A strict-correlation bound on the ground state of five electrons hopping on 8 sites of a simple cubic lattice

A finite lattice model has five spin-½ electrons, at most two per site. The sites are A (0,0,0), B (1,0,0), C (0,0,1), D (1,0,1), E (1,1,1), F (2,1,1), G (1,0,2), H (1,1,2). The Coulomb pair energy 60/r is rounded to w = 60, 42, 35, 30, 27, 24 at squared distances r² = 1, 2, 3, 4, 5, 6. A pair on one site has w = 120. An attraction −w to each of G and H (−120 on the site itself) gives the rounded site energies v = A −51, B −57, C −77, D −102, E −102, F −77, G −180, H −180. With n_i counting the particles on site i, the Hamiltonian is Ĥ = T + Σ v_i n_i + W, where W is the total repulsion and T hops with amplitude −t = −10 along the bonds AB, AC, BD, CD, DE, DG, EF, EH, GH. E₀ is its lowest eigenvalue.

Bounds are rounded outwards (lower ones down, upper ones up). Gaps come from the printed numbers.

The pair energies are
    A   B   C   D   E   F   G   H
A 120  60  60  42  35  24  27  24
B     120  42  60  42  35  30  27
C         120  60  42  27  42  35
D             120  60  42  60  42
E                 120  60  42  60
F                     120  35  42
G                         120  60
H                             120

Upper bounds. Without hopping, the best configuration (list of occupied sites) is AFGGH, with repulsion 24 + 27 + 27 + 24 + 35 + 35 + 42 + 120 + 60 + 60 = 454 and site energy −668, so E₀ ≤ −214. A trial vector from diagonalizing 1568 states of least |S_z| gives E₀ ≤ −243.90, with ⟨n⟩ = A 0.70, B 0.17, C 0.14, D 0.15, E 0.20, F 0.83, G 1.54, H 1.27. Gaps are relative to the 29.90 that hopping gains.

Lower bounds. For any potential u, Ĥ = (T + Σ (v_i + u_i) n_i) + (W − Σ u_i n_i). The first part describes free fermions, and is at least the sum of its lowest filled levels, which are rounded down here. The second is classical, and is at least its minimum over the 504 configurations.
1. Take u = 0. The filled levels sum to −2·191.29 − 2·171.29 − 114.44 = −839.60. The classical minimum is 364, at ABFGH. So E₀ ≥ −475.60 (gap 775%).
2. Take u = −v, which leaves bare hopping. The filled levels sum to −2·25.08 − 2·15.15 − 6.45 = −86.91. The classical minimum is 454 − 668 = −214, at AFGGH. So E₀ ≥ −300.91 (gap 191%).
3. Take the mean field of the trial occupations, Σ_{j≠i} w_ij ⟨n_j⟩ + 60⟨n_i⟩, rounded and shifted: u = (0, 19, 40, 84, 83, 36, 79, 82). The filled levels sum to −2·110.86 − 2·90.66 − 61.39 = −464.43. The classical minimum is 398 − 281 = 117, at ADFGH. So E₀ ≥ −347.43 (gap 346%).
4. Maximize over u, which is Kohn–Sham theory with the strictly correlated functional, and round: u = (0, 7, 27, 57, 60, 13, 109, 111). The filled levels sum to −2·84.16 − 2·69.20 − 68.27 = −374.99. The classical minimum is 398 − 290 = 108, at ADFGH (tied with AEGGH, BCEGH and BCFGH). So E₀ ≥ −266.99 (gap 77%).

Before u is rounded, mixtures of the free ground states and of the classical minima share one density, A 0.54, B 0.46, C 0.46, D 0.47, E 0.25, F 0.75, G 1.07, H 1.00 (uncertified). The determinant of the filled levels is itself a trial state, with energy at most −205.7, which is worse than not hopping at all. The gap of 23.09 has two sources: the trial vector lies 12.23 above step 4's sum of levels and 10.86 above its classical minimum. Eight of the vector's likeliest configurations are
configuration | repulsion W | Σu | W − Σu above its minimum | probability
AFGGH | 454 | 342 | 4 | 0.294
AFGHH | 458 | 344 | 6 | 0.155
ADFGH | 398 | 290 | 0 | 0.078
AEGGH | 497 | 389 | 0 | 0.071
BFGGH | 474 | 349 | 17 | 0.067
CFGGH | 498 | 369 | 21 | 0.053
BFGHH | 478 | 351 | 19 | 0.037
CFGHH | 498 | 371 | 19 | 0.035

Changing the hopping, with u optimized anew and each gap relative to that hopping's gain:
t | E₀ ≥, with u = 0 | E₀ ≥, best u | E₀ ≤ | gap
1 | −459.1 | −214.832 | −214.520 | 60%
3 | −461.8 | −220.85 | −218.05 | 69%
10 | −475.6 | −266.99 | −243.90 | 77%
30 | −546.0 | −428.07 | −374.97 | 33%
100 | −1065.7 | −1004.97 | −946.86 | 7.9%